Extinction rate of a population with infection, drift and triplet annihilation

Each site of an infinite chain is empty (0) or holds a particle (1). Strings of adjacent sites change as follows:
1 → 0 at rate 1
10 → 11 and 01 → 11 at rate 0.5 each
01 → 10 at rate 0.5
111 → 000 at rate 0.25
Bound the gap α above the empty state: the supremum of the rates at which the mean particle number decays exponentially from every finite start.

Bounds are rounded outwards (lower ones down, upper ones up). The percentage width comes from the printed bounds.

Let [w] count the occurrences of a pattern w, with * for any site, and let a prime denote the expected rate of change. Empty sites can be eliminated, as in [10] = [1] − [11]. Then
[1]′ = −[11] − 0.75[111]
[11]′ = [1] − 3.5[11] + 1.5[1*1] − 1.5[111] − 0.5[1111]
[1*1]′ = 1.5[11] − 3[1*1] − 1.25[111] + 1.5[1**1] − [1*11] − 0.5[1111] − 0.25[1*111] − 0.25[111*1]
[111]′ = [11] + [1*1] − 5.75[111] + 0.5[1*11] + [11*1] − 1.5[1111] − 0.5[11111]

Lower bounds. These equations need not close. It is enough to find a combination F, at least a multiple of the particle number, with F′ ≤ −γF in every finite configuration; then α ≥ γ.
- F = [1] has F′ = −[11] − 0.75[111]. On the configurations 1, 11, 101, 111, 1001, 1011, 1101, 1111, −F′/F is 0, 0.50, 0, 0.92, 0, 0.33, 0.33, 1.13. In general −F′ = [11] + 0.75[111] ≥ 0, which does not show decay.
- F = 3[1] − [11] = 2[1] + [01] has F′ = −[1] + 0.5[11] − 1.5[1*1] − 0.75[111] + 0.5[1111]. On the configurations 1, 11, 101, 111, 1001, 1011, 1101, 1111, −F′/F is 0.33, 0.30, 0.58, 0.61, 0.33, 0.50, 0.50, 0.72. In general −F′ − 0.3F = 0.1[010] + 1.5[101] + 1.65[111] + 0.5[0111] ≥ 0, so α ≥ 0.3.
- F = 15[1] − 6[11] − 3[1*1] + [111] = 7[1] + 5[01] + 3[001] + 2[011] has F′ = −6[1] + 2.5[11] + [1*1] − 4.25[111] − 4.5[1**1] + 3.5[1*11] + [11*1] + 3[1111] + 0.75[1*111] + 0.75[111*1] − 0.5[11111]. On the configurations 1, 11, 101, 111, 1001, 1011, 1101, 1111, −F′/F is 0.40, 0.40, 0.41, 0.52, 0.55, 0.43, 0.50, 0.53. In general −F′ − 0.39F = 0.02[1] + 0.1[01] + 0.2[101] + 0.03[0010] + 3.25[0111] + 4.5[1001] + 0.97[1011] + 2.75[1101] + 0.75[00111] + 0.75[01101] + [01111] ≥ 0, so α ≥ 0.39.

Upper bounds. Ending the process once its particles span more than 3 sites only speeds the decay. The shapes 1, 11, 101, 111 then have the generator G = [[−2,1,0,0], [2,−3.5,0.5,1], [2,0.5,−5,1], [0,2,1,−4.75]]. The vector f = (42, 50, 34, 34) has −Gf = (34, 40, 27, 27.5) ≤ 0.810f, so α ≤ 0.810. Widths 2, 4, 6, 9, 12 with f optimized give 1.15, 0.641, 0.510, 0.458, 0.4470 (the last in 5 s).

An F with F′ ≥ −γF likewise gives α ≤ γ. Linear programs over the patterns up to each length, verified in integers, give:
length | α ≥ | α ≤ | seconds
1 | none | 1.75 | 0.2
2 | 0.313 | 0.965 | 0.2
3 | 0.398 | 0.664 | 0.2
4 | 0.433 | 0.550 | 0.3
5 | 0.4408 | 0.498 | 0.4
6 | 0.4431 | 0.473 | 0.8
8 | 0.4438 | 0.4535 | 13

So 0.4438 ≤ α ≤ 0.4470, a width of 0.72% of the upper bound. Of the lengths tried, 2 is the first to prove exponential extinction.